A particle in a polyiamond of 33 triangles

·· ·· ▲A ·· ▲B ·· ·· ·· ·· ··
·· ▲C ▼D ▲E ▼F ▲G ·· ·· ·· ··
▲H ▼I ▲J ▼K ▲L ▼M ▲N ·· ▲O ▼P
▼Q ▲R ▼S ▲T ▼U ▲V ▼W ▲X ▼Y ▲Z
·· ·· ▲a ▼b ▲c ▼d ▲e ▼f ·· ▼g

These equilateral triangles of side 1 are joined along their common edges. Bound the lowest eigenvalue λ₁ of the continuum −∇² with hard walls. Which corners limit the accuracy?

Bounds are rounded outwards (lower ones down, upper ones up), and the tabulated levels μ are rounded down. Gaps come from the printed bounds.

The area is 33√3/4, so Faber–Krahn gives λ₁ ≥ 1.271. Along the three lattice directions, chord lengths ℓ are at most (5, 5, 4) in U; (5, 4, 4) in K, L, S and T; (4, 4, 4) in J and M. Each chord costs at least π²/ℓ², |∇ψ|² is 2/3 of the three squared derivatives' sum, and no triangle, listed or not, has a smaller Σ1/ℓ² than the first, so λ₁ ≥ (2π²/3)(1/25 + 1/25 + 1/16) ≥ 0.9376.

Crouzeix–Raviart functions are linear on each triangle and match only at edge midpoints. Their lowest level μ obeys μu = 16u − 4s, where s sums u over the other edges of an edge's two triangles. By Collatz–Wielandt, the largest s/u for any positive u on the 39 inner edges bounds μ from below:

edge | u | s | s/u ≤
AD | 22 | 29 + 49 = 78 | 3.546
BF | 23 | 50 + 32 = 82 | 3.566
CD | 29 | 22 + 33 + 49 = 104 | 3.587
CI | 33 | 29 + 30 + 60 = 119 | 3.607
DE | 49 | 22 + 29 + 50 + 75 = 176 | 3.592
EF | 50 | 23 + 49 + 75 + 32 = 179 | 3.580
EK | 75 | 49 + 50 + 82 + 89 = 270 | 3.600
FG | 32 | 23 + 50 + 41 = 114 | 3.563
GM | 41 | 32 + 73 + 43 = 148 | 3.610
HI | 30 | 33 + 13 + 60 = 106 | 3.534
HQ | 13 | 30 + 17 = 47 | 3.616
IJ | 60 | 33 + 30 + 82 + 72 = 217 | 3.617
JK | 82 | 75 + 60 + 72 + 89 = 296 | 3.610
JS | 72 | 60 + 82 + 45 + 73 = 260 | 3.612
KL | 89 | 75 + 82 + 73 + 91 = 321 | 3.607
LM | 73 | 41 + 89 + 91 + 43 = 264 | 3.617
LU | 91 | 89 + 73 + 85 + 82 = 329 | 3.616
MN | 43 | 41 + 73 + 41 = 155 | 3.605
NW | 41 | 43 + 62 + 41 = 146 | 3.561
OP | 3 | 10 | 3.334
OY | 10 | 3 + 23 + 10 = 36 | 3.600
QR | 17 | 13 + 45 = 58 | 3.412
RS | 45 | 72 + 17 + 73 = 162 | 3.600
ST | 73 | 72 + 45 + 85 + 61 = 263 | 3.603
TU | 85 | 91 + 73 + 61 + 82 = 307 | 3.612
Tb | 61 | 73 + 85 + 27 + 34 = 219 | 3.591
UV | 82 | 91 + 85 + 62 + 58 = 296 | 3.610
VW | 62 | 41 + 82 + 58 + 41 = 222 | 3.581
Vd | 58 | 82 + 62 + 34 + 30 = 208 | 3.587
WX | 41 | 41 + 62 + 23 + 22 = 148 | 3.610
XY | 23 | 10 + 41 + 22 + 10 = 83 | 3.609
Xf | 22 | 41 + 23 + 15 = 79 | 3.591
YZ | 10 | 10 + 23 + 3 = 36 | 3.600
Zg | 3 | 10 | 3.334
ab | 27 | 61 + 34 = 95 | 3.519
bc | 34 | 61 + 27 + 34 = 122 | 3.589
cd | 34 | 58 + 34 + 30 = 122 | 3.589
de | 30 | 58 + 34 + 15 = 107 | 3.567
ef | 15 | 22 + 30 = 52 | 3.467

So μ ≥ 16 − 4×217/60 = 23/15, from IJ. Liu's bound 1/λ₁ ≤ 1/μ + (0.1893h)² allows for what such functions miss on triangles of side h. With h = 1 it gives λ₁ ≥ 1.453. From above, take a continuous piecewise linear ψ with these values on the lattice with h = 1/2, where dots lie on the wall:

             ·       ·
           ·   ·   ·   ·
         ·   3   ·   3   ·
       ·   6   9   9   7   ·
     ·   7  13  15  14   9   ·       ·   ·   ·
   ·   6  13  18  19  17   9   ·   ·   0   ·
 ·   4   9  15  19  20  16   9   ·   1   ·
   ·   4   8  13  18  17  13   7   2   1   ·
     ·   ·   ·  10  13  12   9   4   ·   0   ·
           ·   3   6   7   6   3   ·   ·   ·
         ·   ·   ·   ·   ·   ·   ·       ·

With Σψ² = 5400 and Σψψ′ = 14340 over neighbouring pairs, λ₁ ≤ 32(16200 − 14340)/(16200 + 14340) ≤ 1.949. On finer meshes, the same two methods give:

h | edges | μ | lower | upper | gap/upper | time
1/2 | 177 | 1.7227 | 1.696 | 1.938 | 12% | 30 ms
1/4 | 750 | 1.7734 | 1.766 | 1.855 | 4.8% | 40 ms
1/8 | 3084 | 1.794 | 1.792 | 1.827 | 1.9% | 90 ms
1/16 | 12504 | 1.8026 | 1.802 | 1.816 | 0.77% | 0.9 s (also bounding λ₂ to λ₅)

The finest mesh also proves λ₂ ≥ ρ = 3.59. For a normalized trial state u of energy Λ < ρ and a field σ with div σ = −Λu, let η² = ∫|σ − ∇u|². Lehmann–Goerisch gives 1/λ₁ ≤ 1/Λ + ρη²/(Λ²(ρ − Λ)).

degree | triangles | η² | lower | upper Λ | gap/upper | time
2 | 132 | 0.025 | 1.777 | 1.827 | 2.7% | 30 ms
4 | 132 | 0.0066 | 1.799 | 1.8131 | 0.78% | 40 ms
2 | 248, graded | 0.0034 | 1.8051 | 1.8120 | 0.38% | 20 ms
4 | 364, graded | 3.05×10⁻⁵ | 1.808933 | 1.8089951 | 0.0034% | 70 ms

At a corner of angle θ, ψ grows as r to the power 180°/θ. With degree 4 and no grading, the small triangles that touch singular corners hold these shares of η²:

corner shared by | angle | exponent | share
RSTab | 300° | 3/5 | 55.8%
ABDEF | 300° | 3/5 | 27.5%
NOWXY | 300° | 3/5 | 13.9%
XYZfg | 300° | 3/5 | 2.3%
the other six together | – | – | 0.1%

The rest of the mesh holds 0.4%.